Temple's bound as a function of the coupling for a linear rotor in an axial field

A linear rotor has H = L² + V with V = gP and P = cos²θ, in units of its rotational constant. E₀ is its lowest energy with L_z = 1. Enclose E₀ by explicit functions of a small g ≥ 0.

Bounds are rounded outwards (lower ones down, upper ones up). Percentage gaps come from the rounded numbers as printed.

Writing ψ = f(θ) sin θ e^(iϕ) turns H into −∇² + V on f, where ∇²f = f″ + 3f′ cot θ, with weight sin³θ, and V gains the constant 2. Put c = cos θ ∈ [−1, 1].

At g = 0, φ = 1 has energy 2 and the next level is 6. As P ≥ 0, the next level stays at or above 6. Averaging over the normalized measure, ⟨cⁿ⁺²⟩/⟨cⁿ⟩ = (n + 1)/(n + 5) and odd moments vanish, so ⟨c²⟩ = 1/5, ⟨c⁴⟩ = 3/35, ⟨c⁶⟩ = 1/21 and ⟨c⁸⟩ = 1/33. Then
  ⟨P⟩ = ⟨c²⟩ = 1/5
  ⟨P²⟩ = ⟨c⁴⟩ = 3/35
so for g < 20, Temple's inequality puts E₀ between η = 2 + g/5 and η − (8/175)g²/(4 − g/5).

The state f = (1 + gh)φ with h = 1/50 − c²/10 has ⟨h⟩ = 0 and cancels the first order, leaving (H − η)f = g²Rφ with R = (P − 1/5)h = −c⁴/10 + c²/25 − 1/250. Here
  ⟨h²⟩ = ⟨c⁴/100 − c²/250 + 1/2500⟩ = 3/3500 − 1/1250 + 1/2500 = 2/4375
  ⟨R⟩ = ⟨−c⁴/10 + c²/25 − 1/250⟩ = −3/350 + 1/125 − 1/250 = −4/875
  ⟨hR⟩ = ⟨c⁶/100 − 3c⁴/500 + 3c²/2500 − 1/12500⟩ = 1/2100 − 9/17500 + 3/12500 − 1/12500 = 8/65625
  ⟨R²⟩ = ⟨c⁸/100 − c⁶/125 + 3c⁴/1250 − c²/3125 + 1/62500⟩ = 1/3300 − 1/2625 + 9/43750 − 1/15625 + 1/62500 = 96/1203125
So the squared norm is N = 1 + 2g²/4375, and the form of H − η is q = 8g³/65625 − 4g²/875. With Δ = 4 − g/5, Temple's inequality reads (Δq − g⁴⟨R²⟩)/(ΔN − q) ≤ E₀ − η ≤ q/N while ΔN > q, that is
  (−16g²/875 + 92g³/65625 − 376g⁴/3609375)/(4 − g/5 + 4g²/625 − 2g³/9375) ≤ E₀ − η ≤ (8g³/65625 − 4g²/875)/(1 + 2g²/4375)
Both sides start with the second-order term −4g²/875.

At three couplings, the last bounds on E₀ and their gap as a share of the second-order term are
g | lower | upper | numerical (uncertified) | size of that term | gap
2 | 2.382451 | 2.382722 | 2.382655 | 0.0183 | 1.5%
5 | 2.8892 | 2.9021 | 2.8996 | 0.114 | 11%
10 | 3.394 | 3.680 | 3.644 | 0.457 | 63%